When does the finite-range well r³(1 − r²) first bind in the s wave? Pointwise and averaged bounds

Take H = −∇² − g v(r) (ħ = 1, mass ½) in the continuum in three dimensions, with v(r) = r³(1 − r²) for r < 1 and v = 0 beyond. Bound states with ℓ = 0 appear at g = g₁, g₂, …. Write the radial function at zero energy as f, and bound g₁ by iterating from f₀ = 1 − r/2. Compare the start 1 − r²/3, and the case of ℓ = 1.

Bounds are rounded outwards (lower ones down, upper ones up), and Temple's parameter ρ is rounded down. Errors and gaps come from the printed numbers.

Let h = Gf be the bounded solution of −h″ − 2h′/r = v f on r ≤ 1 with h′(1) = −h(1), which joins on to the radial function 1/r outside. G has a positive kernel and eigenvalues 1/gⱼ, so g₁ lies between the extremes of f/Gf for any positive f (Collatz–Wielandt). Put fₙ₊₁ = Gfₙ.

v f₀ = r³ − r⁴/2 − r⁵ + r⁶/2
f₁ = 61/1680 − r⁵/30 + r⁶/84 + r⁷/56 − r⁸/144
f₀/f₁ has an interior minimum just above 19.26 at r ≈ 0.85, and has its maximum 1/(61/1680) = 1680/61 ≈ 27.541 at r = 0.
v f₁ = 61r³/1680 − 61r⁵/1680 − r⁸/30 + r⁹/84 + 43r¹⁰/840 − 19r¹¹/1008 − r¹²/56 + r¹³/144
f₂ = 276539/151351200 − 61r⁵/50400 + 61r⁷/94080 + r¹⁰/3300 − r¹¹/11088 − 43r¹²/131040 + 19r¹³/183456 + r¹⁴/11760 − r¹⁵/34560
f₁/f₂ has its minimum (13/504)/(105709/80720640) = 2082080/105709 ≈ 19.696 at r = 1, and has its maximum (61/1680)/(276539/151351200) = 5495490/276539 ≈ 19.872 at r = 0.

G is symmetric, so aᵢ₊ⱼ = ∫₀¹ r² v fᵢ fⱼ dr depends only on i + j, and each aₖ/aₖ₊₁ is a Rayleigh quotient above g₁.
a₀ = 1/6 − 1/7 − 3/32 + 1/9 − 1/40 = 163/10080 ≈ 0.01617063
a₁ ≈ 0.000818100647, a₀/a₁ = 33285252/1683959 ≈ 19.76607
a₂ ≈ 0.0000414476313, a₁/a₂ ≈ 19.73818
a₃ ≈ 2.10002896×10⁻⁶, a₂/a₃ ≈ 19.73670
a₄ ≈ 1.06402741×10⁻⁷, a₃/a₄ ≈ 19.73661

Temple's inequality needs a number ρ ≤ g₂. Here Tr G = ∫₀¹ r v dr = 2/35 ≈ 0.057143, so g₁ ≤ a₁/a₂ ≤ 19.74 gives g₂ ≥ 1/(2/35 − 1/19.74) ≥ 154. With ρ = 154, g₁ ≥ (ρaₖ₊₁ − aₖ)/(ρaₖ₊₂ − aₖ₊₁) if the numerator is positive, and k = 0 gives about 0.1098169/0.005564835. The row for fₙ gives the extremes of fₙ₋₁/fₙ, and then Temple's lower and Rayleigh's upper bound from the unrounded moments up to a₂ₙ, each pair with its relative gap.

iterate | least ratio | greatest | gap/g₁ | Temple | Rayleigh | gap/g₁
f₁ | 19.26 | 27.6 | 42% | 19.7340 | 19.7382 | 0.021%
f₂ | 19.696 | 19.88 | 0.93% | 19.7365927 | 19.7366059 | 0.000067%

A validated node count gives 19.73659989 < g₁ < 19.73659991, and g₂ ≈ 308.7. Measured from the middle of that interval, the last step divided the least ratio's error by 12 and Rayleigh's by 270.

Starting instead from f₀ = 1 − r²/3:
v f₀ = r³ − 4r⁵/3 + r⁷/3
f₁ = 44/945 − r⁵/30 + r⁷/42 − r⁹/270
f₀/f₁ has an interior minimum just above 19.55 at r ≈ 0.73, and has its maximum 1/(44/945) = 945/44 ≈ 21.477 at r = 0.
v f₁ = 44r³/945 − 44r⁵/945 − r⁸/30 + 2r¹⁰/35 − 26r¹²/945 + r¹⁴/270
f₂ = 277/117600 − 22r⁵/14175 + 11r⁷/13230 + r¹⁰/3300 − r¹²/2730 + 13r¹⁴/99225 − r¹⁶/73440
f₁/f₂ has an interior minimum just above 19.7316 at r ≈ 0.77, and has its maximum (44/945)/(277/117600) = 49280/2493 ≈ 19.767 at r = 0.
a₀ = 1/6 − 5/24 + 7/90 − 1/108 = 29/1080 ≈ 0.02685185
a₁ = 22/2835 − 22/2835 + 22/14175 − 1/330 + 43/8190 − 44/14175 + 73/96390 − 1/15390 = 42412/31177575 ≈ 0.001360337, a₀/a₁ = 6697405/339296 ≈ 19.73912
a₂ = 325727/4725864000 ≈ 0.00006892433, a₁/a₂ = 122146560/6188813 ≈ 19.73667
So a₁/a₂ gives g₁ ≤ 19.736671, an error of 0.00036% instead of 0.0081%, and f₁/f₂ lies between 19.7316 and 19.768, a gap of 0.18% instead of 0.93%.

For ℓ = 1, the radial function is r f, −h″ − 4h′/r = v f with h′(1) = −3h(1), and aᵢ₊ⱼ = ∫₀¹ r⁴ v fᵢ fⱼ dr. From f₀ = 1 − 3r/4:
v f₀ = r³ − 3r⁴/4 − r⁵ + 3r⁶/4
f₁ = 29/3360 − r⁵/40 + r⁶/72 + r⁷/70 − 3r⁸/352
f₀/f₁ has an interior minimum just above 70.2 at r ≈ 0.73, and has its maximum 1/(29/3360) = 3360/29 ≈ 115.86 at r = 0.
v f₁ = 29r³/3360 − 29r⁵/3360 − r⁸/40 + r⁹/72 + 11r¹⁰/280 − 71r¹¹/3168 − r¹²/70 + 3r¹³/352
f₂ = 1621/13759200 − 29r⁵/134400 + 29r⁷/235200 + r¹⁰/5200 − r¹¹/11088 − 11r¹²/50400 + 71r¹³/658944 + r¹⁴/16660 − r¹⁵/31680
f₁/f₂ has an interior minimum just above 72.05 at r ≈ 0.74, and has its maximum (29/3360)/(1621/13759200) = 118755/1621 ≈ 73.260 at r = 0.
a₀ = 1/8 − 1/6 − 7/160 + 3/22 − 3/64 = 43/10560 ≈ 0.004071970
a₁ ≈ 0.0000563445305, a₀/a₁ = 75833940/1049327 ≈ 72.26912
a₂ ≈ 7.80461594×10⁻⁷, a₁/a₂ ≈ 72.19385
a₃ ≈ 1.08113855×10⁻⁸, a₂/a₃ ≈ 72.18886
a₄ ≈ 1.49766077×10⁻¹⁰, a₃/a₄ ≈ 72.18848
Tr G = 2/105 ≈ 0.019048 and g₁ ≤ a₁/a₂ ≤ 72.2 allow ρ = 192. Temple's quotient at f₂ is about (1.2953244×10⁻⁶)/(1.7943701×10⁻⁸), so the moments give 72.18825 ≤ g₁ ≤ 72.188481, while f₁/f₂ lies between 72.05 and 73.3. These gaps are 0.00032% and 1.7% of the node count's g₁ ≈ 72.1884.